Casimir bounds for V₁₀ as a 10-site fragment of the face-centred cubic lattice

All 10 sites are V⁴⁺ (s = 1/2). H = Σ J Sᵢ·Sⱼ over 17 bonds (model values, cm⁻¹):
J = 200 on 1–3, 1–5, 3–5, 3–8, 6–8, 6–10, 8–10
J = 120 on 1–4, 2–4, 3–6, 3–7, 4–5, 4–8, 5–8, 6–7, 7–9, 7–10
Bound E₀, the lowest of its 1024 energies, by splitting H into solvable pieces.

Bounds are rounded outwards (lower ones down, upper ones up). Gaps, the slack and its shares come from the printed numbers.

If H is a sum of pieces, E₀ is at least the sum of their lowest eigenvalues. S(A) sums the spins on the sites A, so S(A)² = Σ s(s+1) + 2Σ Sᵢ·Sⱼ. Two such spins of sizes a and b, coupled to c (written a ⊗ b → c), have S(A)·S(B) = [c(c+1) − a(a+1) − b(b+1)]/2. Images are under (1 10)(2 9)(3 8)(4 7)(5 6).

Minimizing each bond, E₀ ≥ −7×200×(1/2)×(1/2 + 1) − 10×120×(1/2)×(1/2 + 1) = −1950. That would need S₃·S(1,5,6,7,8) = −5×0.75 = −3.75, below its minimum −1.75.

A star is a site with some of its neighbours. A linear program shares the couplings among stars:
  100 S₃·S(1,5,6,7,8) ≥ −100×(1/2)×(5/2 + 1) = −175; likewise S₈·S(3,4,5,6,10)
  20 S₅·S(1,3,4,8) ≥ −20×(1/2)×(2 + 1) = −30; likewise S₆·S(3,7,8,10)
  100 S₄·S(1,2,5) ≥ −100×(1/2)×(3/2 + 1) = −125; likewise S₇·S(6,9,10)
  20 S₄·S(1,2,8) ≥ −20×(1/2)×(3/2 + 1) = −25; likewise S₇·S(3,9,10)
  100 S₁·S(3,5) ≥ −100×(1/2)×(1 + 1) = −100; likewise S₁₀·S(6,8)
  80 S₅·S(1,3) ≥ −80×(1/2)×(1 + 1) = −80; likewise S₆·S(8,10)
Pairs in several pieces get their full J: 2×100 = 200 on 1–3, 3–8; 100 + 20 = 120 on 1–4, 2–4, 3–6, 3–7, 4–5; 100 + 80 + 20 = 200 on 1–5, 3–5 (and pairs equivalent by symmetry). So E₀ ≥ −2×175 − 2×30 − 2×125 − 2×25 − 2×100 − 2×80 = −1070. No weights do better: ⟨Sᵢ·Sⱼ⟩ = −0.25 on 1–3, 1–4, 3–5, 3–6, 3–7, 4–5, 4–8, 5–8, 6–7, 6–8, 7–10, 8–10; −0.75 on 1–5, 2–4, 3–8, 6–10, 7–9 obeys all such inequalities at this energy. But it makes S(1,3,5)² = 2.25 + 2×(−2×0.25 − 0.75) = −0.25, below its minimum 0.75.

Adding triangles:
  50 S₃·S(1,7,8) ≥ −50×(1/2)×(3/2 + 1) = −62.5; likewise S₈·S(3,4,10)
  75 S(1,3,5)² ≥ 75×(1/2)×(3/2) = 56.25; likewise S(6,8,10)²
  25 S(1,4,5)² ≥ 25×(1/2)×(3/2) = 18.75; likewise S(6,7,10)²
  25 S(3,5,8)² ≥ 25×(1/2)×(3/2) = 18.75; likewise S(3,6,8)²
  35 S(3,6,7)² ≥ 35×(1/2)×(3/2) = 26.25; likewise S(4,5,8)²
  70 S₄·S(1,2) ≥ −70×(1/2)×(1 + 1) = −70; likewise S₇·S(9,10)
  50 S₂·S₄ ≥ −50×(1/2)×(1/2 + 1) = −37.5; likewise S₇·S₉
Pairs in several pieces get their full J: 150 + 50 = 200 on 1–3, 1–5, 3–5; 70 + 50 = 120 on 1–4, 2–4, 3–6, 3–7, 4–5; 4×50 = 200 on 3–8 (and pairs equivalent by symmetry). Subtract the squares' s(s+1) terms, 960×0.75 = 720. So E₀ ≥ −2×62.5 + 2×56.25 + 2×18.75 + 2×18.75 + 2×26.25 − 2×70 − 2×37.5 − 720 = −820. Bicliques such as S(1,8)·S(3,4,5) gain nothing.

S(A)², S(B)² and S(A)·S(B) commute, so mixed pieces are solvable too, bonded or not:
  120 S₄·S(1,2,5,8) + 15 S(1,2,5,8)² is least at 1/2 ⊗ 2 → 3/2: 120×(−1.5) + 15×6 = −90 [2 images]
  45 S₃·S(1,6,8) ≥ −45×(1/2)×(3/2 + 1) = −56.25; likewise S₈·S(3,5,10)
  77.5 S(1,3,5)² ≥ 77.5×(1/2)×(3/2) = 58.125; likewise S(6,8,10)²
  −30 S₂·S(1,5) + 7.5 S(1,5)² is least at 1/2 ⊗ 1 → 3/2: −30×0.5 + 7.5×2 = 0 [2 images]
  22.5 S(3,5,8)² ≥ 22.5×(1/2)×(3/2) = 16.875; likewise S(3,6,8)²
  −30 S₁·S₈ ≥ −30×(1/2)×(1/2) = −7.5; likewise S₃·S₁₀
  −30 S₂·S₈ ≥ −30×(1/2)×(1/2) = −7.5; likewise S₃·S₉
  20 S₃·S₈ ≥ −20×(1/2)×(1/2 + 1) = −15
Pairs in several pieces get their full J: 30 − 30 = 0 on 1–2, 1–8, 2–5, 2–8; 155 + 45 = 200 on 1–3, 3–5; 155 + 30 + 15 = 200 on 1–5; 2×45 + 30 = 120 on 3–6; 4×45 + 20 = 200 on 3–8 (and pairs equivalent by symmetry). Subtract the squares' s(s+1) terms, 750×0.75 = 562.5. So E₀ ≥ −2×90 − 2×56.25 + 2×58.125 + 2×16.875 − 2×7.5 − 2×7.5 − 15 − 562.5 = −750.

Any state's mean energy bounds E₀ from above. A collinear state with 3, 4, 9, 10 down frustrates 1–5, 5–8, 6–7, 6–8 and gives −5×50 − 8×30 + 2×30 + 2×50 = −330. In a coupled state Sᵢ acts as gᵢS(A) (projection theorem), with g = 1 at first. Joining A to B adds the energy K times the product S(A)·S(B), where K = Σ J gᵢgⱼ over the bonds between them:
  Align S(1,8) to 1: g = 1/2.
  Align S(3,5) to 1: g = 1/2, inner bonds 200×0.25 = 50.
  S₆ with S₁₀, 1/2 ⊗ 1/2 → 0: product (0 − 0.75 − 0.75)/2 = −0.75, K = 200, energy −150.
  S₇ with S₉, 1/2 ⊗ 1/2 → 0: product (0 − 0.75 − 0.75)/2 = −0.75, K = 120, energy −90.
  S₂ with S₄, 1/2 ⊗ 1/2 → 0: product (0 − 0.75 − 0.75)/2 = −0.75, K = 120, energy −90.
  S(1,8) with S(3,5), 1 ⊗ 1 → 0: product (0 − 2 − 2)/2 = −2, K = 3×200×(1/2)×(1/2) + 120×(1/2)×(1/2) = 180, energy −360.
So E₀ ≤ 50 − 150 − 2×90 − 360 = −640, with S = 0.

method | certified E₀ | relative gap to −684.37
17 bonds | ≥ −1950.00 | 185%
+ 104 stars | ≥ −1070.00 | 56%
+ 8 triangles | ≥ −820.00 | 20%
+ 15 bicliques | ≥ −820.00 | 20%
15 pieces as above | ≥ −750.00 | 9.6%
SDP, ⟨O†O⟩ ≥ 0 for O linear in the spins (25 moments, <0.1 s) | ≥ −1135.07 | 66%
SDP, O quadratic (355 moments, 0.1 s) | ≥ −686.00 | 0.24%
collinear | ≤ −330.00 | 52%
coupled | ≤ −640.00 | 6.5%
diagonalization (blocks ≤ 90, <0.1 s) | −684.38 to −684.37 | 0

Uncertified ⟨Sᵢ·Sⱼ⟩, averaged over images, in the ground state (coupled state in brackets): −0.229 (−0.250) on 1–3, −0.087 (0.000) on 1–4, −0.654 (−0.625) on 1–5, −0.703 (−0.750) on 2–4, 0.146 (0.125) on 3–5, −0.291 (−0.250) on 3–6, −0.173 (0.000) on 3–7, −0.511 (−0.500) on 3–8, 0.059 (0.000) on 4–5. The last split's slack, −684.37 + 750 = 65.63, divides among its pieces by how far their means in that state (from unrounded correlations) exceed their minima:
piece | mean | minimum | share with images
45 S₃·S(1,6,8) | −46.4 | −56.25 | 30%
120 S₄·S(1,2,5,8) + 15 S(1,2,5,8)² | −81.2 | −90 | 27%
22.5 S(3,5,8)² | 21.1 | 16.875 | 13%
−30 S₂·S₈ | −4.1 | −7.5 | 10%
20 S₃·S₈ | −10.2 | −15 | 7%
77.5 S(1,3,5)² | 60.0 | 58.125 | 6%
−30 S₁·S₈ | −6.1 | −7.5 | 4%
−30 S₂·S(1,5) + 7.5 S(1,5)² | 0.85 | 0 | 3%

Diagonalization finds S = 0 for the ground state. It puts other total spins, led by 1, above −621.93, so at least 62.44 cm⁻¹ higher.